Free energy of a four-state model with exclusions on the square lattice

Each site of the infinite square lattice is in one of the states a, b, c, d. Nearest neighbours may not form the pairs ac, ad, bb, bd or cc, in either order. The states have activities (1, 1, 3, 2). Bound κ = lim Z^(1/N), where Z sums these weights on a rectangle of N sites with free boundaries. The free energy per site is −kT ln κ.

Bounds are rounded outwards (lower ones down, upper ones up), and the gaps between them come from the printed numbers.

Let λₙ and μₙ be the growth factors of Z per row on an open strip and on a cylinder, with rows of n sites. Building Z column by column instead uses a matrix S that is symmetric, because the weights are mirror symmetric. Rayleigh's principle for S, with half of a strip as trial vector, gives κ^(n−m) ≥ λₙ/λₘ for odd m < n, and tr Sⁿ gives κⁿ ≤ μₙ for even n (Calkin–Wilf).

Each growth factor is the top eigenvalue of a transfer matrix T. Rows equivalent under spatial symmetry form one class. Entry (i, j) sums the weights of all rows of class j that can follow one of class i. Rows that are forbidden, or that nothing can follow, are left out.

Strip of 1, on a, b, c, d: T = [1 1 0 0; 1 0 3 0; 0 1 0 2; 0 0 3 2] has the characteristic factor x³ − 3x² − 8x + 17, so λ₁ ≈ 3.9352.
Strip of 2, on aa, ab, bc, cd, dd: T = [1 2 0 0 0; 1 1 3 0 0; 0 1 3 6 0; 0 0 3 6 4; 0 0 0 12 4] maps (1, 6, 24, 39, 51) to (13, 79, 312, 510, 672), so 13 ≤ λ₂ ≤ 672/51. Numerically, λ₂ ≈ 13.101. Closing it changes nothing, so μ₂ = λ₂.
Strip of 3, on aaa, aab, aba, abc, bab, bcb, bcd, cbc, cdc, cdd, dcd, ddd: T = [1 2 1 0 1 0 0 0 0 0 0 0; 1 1 1 3 0 0 0 0 0 0 0 0; 1 2 0 0 1 3 0 0 0 0 0 0; 0 1 0 0 1 3 6 0 0 0 0 0; 1 0 1 6 0 0 0 9 0 0 0 0; 0 0 1 6 0 0 0 9 18 0 0 0; 0 0 0 3 0 0 0 9 18 12 0 0; 0 0 0 0 1 3 12 0 0 0 12 0; 0 0 0 0 0 3 12 0 0 0 12 8; 0 0 0 0 0 0 6 0 0 12 12 8; 0 0 0 0 0 0 0 9 18 24 0 8; 0 0 0 0 0 0 0 0 18 24 12 8], so λ₃ ≈ 44.186.
Cylinder of 3, on aaa, aab, cdd, ddd: T = [1 3 0 0; 1 2 0 0; 0 0 24 8; 0 0 36 8] has the characteristic factor x² − 32x − 96, so μ₃ = 16 + 4√22 ≈ 34.762.
Strip of 4, on aaaa, aaab, aaba, aabc, abab, abcb, abcd, baab, babc, bcbc, bcdc, bcdd, cbcd, cdcd, cddc, cddd, dcdd, dddd: T = [1 2 2 0 2 0 0 1 0 0 0 0 0 0 0 0 0 0; 1 1 2 3 1 0 0 0 3 0 0 0 0 0 0 0 0 0; 1 2 1 0 1 3 0 1 0 0 0 0 0 0 0 0 0 0; 0 1 0 0 1 3 6 1 0 0 0 0 0 0 0 0 0 0; 1 1 1 3 1 3 0 0 3 9 0 0 0 0 0 0 0 0; 0 0 1 3 1 3 0 0 3 9 18 0 0 0 0 0 0 0; 0 0 0 3 0 0 0 0 3 9 18 12 0 0 0 0 0 0; 1 0 2 6 0 0 0 0 0 0 0 0 0 0 0 0 0 0; 0 1 0 0 1 3 6 0 3 9 0 0 18 0 0 0 0 0; 0 0 0 0 1 3 6 0 3 9 18 0 18 36 0 0 0 0; 0 0 0 0 0 3 6 0 0 9 18 0 18 36 0 24 0 0; 0 0 0 0 0 0 6 0 0 0 0 0 18 36 36 24 0 0; 0 0 0 0 0 0 0 0 3 9 18 12 18 36 0 0 24 0; 0 0 0 0 0 0 0 0 0 9 18 12 18 36 0 24 24 16; 0 0 0 0 0 0 0 0 0 0 0 24 0 0 0 0 48 16; 0 0 0 0 0 0 0 0 0 0 18 12 0 36 0 24 48 16; 0 0 0 0 0 0 0 0 0 0 0 0 18 36 36 48 24 16; 0 0 0 0 0 0 0 0 0 0 0 0 0 72 36 48 48 16], so λ₄ ≈ 149.34.
Cylinder of 4, on aaaa, aaab, abab, abcb, bcbc, bcdc, cdcd, cddd, dddd: T = [1 4 2 0 0 0 0 0 0; 1 3 1 3 0 0 0 0 0; 1 2 1 6 9 0 0 0 0; 0 1 1 6 9 18 0 0 0; 0 0 1 6 9 36 36 0 0; 0 0 0 3 9 36 36 24 0; 0 0 0 0 9 36 36 48 16; 0 0 0 0 0 18 36 72 16; 0 0 0 0 0 0 72 96 16], so μ₄ ≈ 137.95.

Each eigenvalue lies between a Rayleigh quotient and the largest ratio (Tv)ᵢ/vᵢ of a positive vector (Collatz–Wielandt), and what follows uses those enclosures unrounded, or the exact values. The table takes the best m, and gives the least gap so far in ln κ over the estimated entropy, Δ ≈ 0.43 per site. The time at n = 5 includes finding μ₅.
n | m | κ ≥ | κ ≤ | gap/Δ | time
2 | 1 | 3.3293 | 3.6196 | 19% | <0.01 s
3 | 1 | 3.3509 | – | 18% | <0.01 s
4 | 3 | 3.3797 | 3.4272 | 3.2% | <0.01 s
5 | 3 | 3.3805 | – | 3.2% | 0.02 s
6 | 5 | 3.3819 | 3.3979 | 1.1% | 0.04 s
7 | 5 | 3.3820 | – | 1.1% | 0.03 s
8 | 7 | 3.3821 | 3.3890 | 0.47% | 1 s
9 | 7 | 3.3821 | – | 0.47% | 2 s

Parity matters here: μ₃^(1/3) = 3.264 is below κ. The trial vector may also weight the states a, b, c, d along each side of the strip: (1, 4, 5, 6) lifts √(λ₃/λ₁) from 3.3509 to 3.3785, and (0, 2, 3, 3) lifts √(λ₅/λ₃) from 3.3805 to 3.3818.

Altogether 3.3821 ≤ κ ≤ 3.3890, so 1.2184 ≤ ln κ ≤ 1.2206. With all weights raised to the powers 1 ∓ 0.2, μ₈ gives κ ≤ 2.8904 and κ ≤ 3.9764. As ln κ is convex in that power, chords to κ ≥ 3.3821 bound its slope, the mean log weight per site: 0.785 ≤ ⟨ln w⟩ ≤ 0.810. So the entropy has 0.408 ≤ ln κ − ⟨ln w⟩ ≤ 0.436.